A trapped particle with a non-parabolic dispersion

(a) A particle on the line has the energy K + 4x², with ħ = 1 and K = 36p² + 8|p|, where p is its momentum. Enclose its lowest level among odd states, written 4E₀.
(b) As in (a), with K = 36p² + 36|p|.

Bounds are rounded outwards (lower ones down, upper ones up). Gaps and percentages come from the rounded numbers as printed.

(a) In momentum space the trap acts as the kinetic energy and K as the potential. Renaming p as x and dividing by 4 gives H = −d²/dx² + V. Here V = 9x² + 2|x|. Writing ψ = xf(|x|) makes f a radial function in 3 dimensions, with ∇²f = f″ + 2f′/x and weight x². Below, x stands for |x|.

For real W(x), integrating ‖f′ + Wf‖² by parts gives H = A†A + U, with A = d/dx + W and U = V + div W − W², where div W = W′ + 2W/x (it is enough to treat f that vanish near x = 0). As A†A ≥ 0, E₀ ≥ inf U, and a number lies under U if the difference can be written with no negative term.

With W = ax, U = (9 − a²)x² + 2x + 3a, and inf U is largest near a = 3.00. For W = 3x,
  div W = 9 and W² = 9x²
  U = 2x + 9
  U − 9 = 2x ≥ 0
so E₀ ≥ 9.

With W = bx + a, U = (9 − b²)x² + (2 − 2ab)x + 3b − a² + 2a/x, and inf U is largest near a = 0.159 and b = 3.00. For W = 3x + 1/6,
  div W = 9 + 1/(3x) and W² = 9x² + x + 1/36
  U = x + 323/36 + 1/(3x)
  x(U − 81/8) = x² − 83x/72 + 1/3 = (x − 83/144)² + 23/20736 ≥ 0
so E₀ ≥ 81/8 = 10.125.

Upper bound. The mean energy of any trial state is at least E₀. The state f = e^(−a²x²/2) has ⟨xⁿ⁺²⟩/⟨xⁿ⟩ = (n + 3)/(2a²) and ⟨x⟩ = 2/(√π·a), and kinetic energy 3a²/2. So ⟨H⟩ = 3a²/2 + 27/(2a²) + 4/(√π·a), which has a minimum near a = 1.79, and a = 9/5 gives E₀ ≤ 243/50 + 25/6 + 20/(9√π) < 10.2805.

So 10.1250 ≤ E₀ ≤ 10.2805, a gap of 1.5% of the height above the bottom of the well. Numerically (uncertified) E₀ ≈ 10.27956. On the same scale the lower bounds 9.0000 and 10.1250 miss it by 12% and 1.5%, and the upper by 0.0091%.

(b) Here V = 9x² + 9|x|.

With W = a, U = 9x² + 9x − a² + 2a/x, and inf U is largest near a = 2.07. For W = 2,
  div W = 4/x and W² = 4
  U = 9x² + 9x − 4 + 4/x
  x(U − 85/8) = 9x³ + 9x² − 117x/8 + 4 = 9x(x − 1/2)² + 18(x − 15/32)² + 23/512 ≥ 0
so E₀ ≥ 85/8 = 10.625.

With W = bx + a, U = (9 − b²)x² + (9 − 2ab)x + 3b − a² + 2a/x, and inf U is largest near a = 0.618 and b = 3.00. For W = 3x + 1/2,
  div W = 9 + 1/x and W² = 9x² + 3x + 1/4
  U = 6x + 35/4 + 1/x
  x(U − 109/8) = 6x² − 39x/8 + 1 = 6(x − 13/32)² + 5/512 ≥ 0
so E₀ ≥ 109/8 = 13.625.

Upper bound. The state f = e^(−a²x²/2) has ⟨xⁿ⁺²⟩/⟨xⁿ⟩ = (n + 3)/(2a²) and ⟨x⟩ = 2/(√π·a), and kinetic energy 3a²/2. So ⟨H⟩ = 3a²/2 + 27/(2a²) + 18/(√π·a), which has a minimum near a = 1.99, and a = 2 gives E₀ ≤ 6 + 27/8 + 9/√π = 75/8 + 9/√π < 14.453.

So 13.625 ≤ E₀ ≤ 14.453, a gap of 5.7% of the height above the bottom of the well. Numerically (uncertified) E₀ ≈ 14.4437. On the same scale the lower bounds 10.625 and 13.625 miss it by 26% and 5.7%, and the upper by 0.064%.